Band bottom of a hexagonal array of quantum dots with plane group p3

A particle in the infinite continuum has H = −∇²/(4π²) + V. The cell is spanned by two unit vectors 120° apart. With centres in fractional coordinates, V = −0.8 in discs of radius 0.13 centred at (0.3, 0.1), (0.8, 0.7) and (0.9, 0.2); and V = 0 elsewhere. Bound its least energy E₀.

Bounds are rounded outwards (lower ones down, upper ones up), and each term in a sum's upper bound is rounded up. Percentage widths come from the printed numbers.

The discs fill f = 3×π×0.13²/(√3/2) ≈ 0.183919 of the cell. So ⟨V⟩ ≈ −0.147135, its variance is σ² ≈ 0.09606, and −0.8 ≤ E₀ ≤ −0.1471. Wave vectors are listed in the reciprocal basis, so exp(2πi G·r) is periodic for integers G = (h, j), and |G|² = (4/3)[h² + hj + j²]. The ground state is periodic, and every wave but the constant has kinetic energy t = |G|² ≥ 4/3. Temple's bound is ⟨V⟩ − σ²/(4/3 − 0.8 − ⟨V⟩) ≥ −0.289. Capping all those t at 4/3 lowers H to 4/3 + V minus 4/3 times the projector on the constant. So E is a lower bound if 4/3 + V − E is positive, with harmonic mean at least 4/3. At E = −0.2504 that mean is 1/(0.183919/(4/3 − 0.5496) + 0.816081/(4/3 + 0.2504)) ≈ 1.33340.

The Fourier coefficients are V(G) = V f F S, where F = 2J₁(x)/x at x = 2π|G| × radius, and S is the mean of exp(−2πi G·r) over the centres. Let w sum |V(G)|² over a set of equivalent G, so that by Parseval the w total σ². Off the constant, H ≥ t − 0.8, so by the Schur complement any E below 8/15 with Σ w/(t − 0.8 − E) ≤ ⟨V⟩ − E is a lower bound. Try E = −0.1781, with F and w calculated from unrounded values:

G | count | t | x | F | S | w | w/(t − 0.6219) ≤
(1, 0) | 6 | 4/3 | 0.94 | 0.893 | 0.270 + 0.196i | 0.01151 | 0.01618
(1, 1) | 6 | 4 | 1.63 | 0.702 | −0.333 − 0.392i | 0.01692 | 0.00501
(2, 0) | 6 | 16/3 | 1.89 | 0.616 | −0.436 + 0.709i | 0.034205 | 0.00726
(1, 2) | 6 | 28/3 | 2.50 | 0.399 | −0.333 − 0.634i | 0.010627 | 0.00122
(2, 1) | 6 | 28/3 | 2.50 | 0.399 | 0.127 | 0.000336 | 0.00004
(3, 0) | 6 | 12 | 2.83 | 0.283 | −0.103 + 0.317i | 0.00115 | 0.00011
(2, 2) | 6 | 16 | 3.27 | 0.143 | 0.539 | 0.000776 | 0.00006
(1, 3) | 6 | 52/3 | 3.40 | 0.105 | −0.333 + 0.392i | 0.000381 | 0.00003
(3, 1) | 6 | 52/3 | 3.40 | 0.105 | 0.873 | 0.00110 | 0.00007

The remaining 0.0191, or 20% of σ², has t ≥ 64/3 and adds at most 0.00093. The total, 0.03091, is under ⟨V⟩ − E ≥ 0.03096, so E₀ ≥ −0.1781, which beats −0.2504.

In real space, cut out a disc of radius 0.229 around each dot, with a free (Neumann) wall, which can only lower the energy. These don't overlap, and H ≥ 0 between them. At E = −0.2741 the radial solution J₀(qr) has q ≈ 4.5565, no node, and u′/u ≈ −1.412 at r = 0.13. The outer solution, with decay rate 3.290 and no slope at the wall, has the lower value −1.413 there. Joined, they make a positive u with Hu ≥ Eu, so E₀ ≥ −0.2741, which is no better than −0.1781.

Now keep all waves below t = Λ, and write [g] for a function's matrix in them. Schur's bound subtracts ([V²] − [V]²)/(Λ − 0.8 − E) from [V]. Capping the kinetic energy at Λ replaces [V] by [1/(Λ + V − E)]⁻¹ − Λ + E, since a positive g is at least [1/g]⁻¹. Either way, E is a lower bound if t plus that matrix has no eigenvalue below E.

waves | Λ | Ritz (upper) | Schur | capped | width/(⟨V⟩ − E₀) | time
1 | 4/3 | −0.14 | −0.27 | −0.26 | 527% | 4 ms
7 | 4 | −0.155 | −0.184 | −0.182 | 119% | 5 ms
19 | 28/3 | −0.1676 | −0.1726 | −0.1723 | 21% | 5 ms
73 | 28 | −0.16962 | −0.17044 | −0.17043 | 3.6% | 22 ms
199 | 76 | −0.16985 | −0.17003 | −0.17003 | 0.79% | 0.2 s
595 | 676/3 | −0.169900 | −0.169933 | −0.169933 | 0.14% | 2.9 s

So −0.169933 ≤ E₀ ≤ −0.169900. The table's percentages take ⟨V⟩ − E₀ as 0.022765. From 73 waves on, the width falls about as Λ^−1.5. The Ritz state has kinetic energy 0.025, and 24% of its weight in the discs, which fill 18%.

Second-order perturbation theory has Σw/t ≈ 0.00863 + 0.00423 + 0.00641 + 0.00114 + 0.00004 + 0.00010 + 0.00005 + 0.00002 + 0.00006, plus at most 0.00090. Its energy, in [−0.1688, −0.1678], is provably too high.

At other strengths:

V scaled by | ⟨V⟩ | capped, one wave | E₀ from 199 waves
−1 | 0.1471 | 0.0963 | [0.12794, 0.12806]
0.25 | −0.0368 | −0.0418 | [−0.03813, −0.03811]
1 | −0.1471 | −0.2504 | [−0.17003, −0.16985]
4 | −0.5885 | −2.2202 | [−1.0250, −1.0212]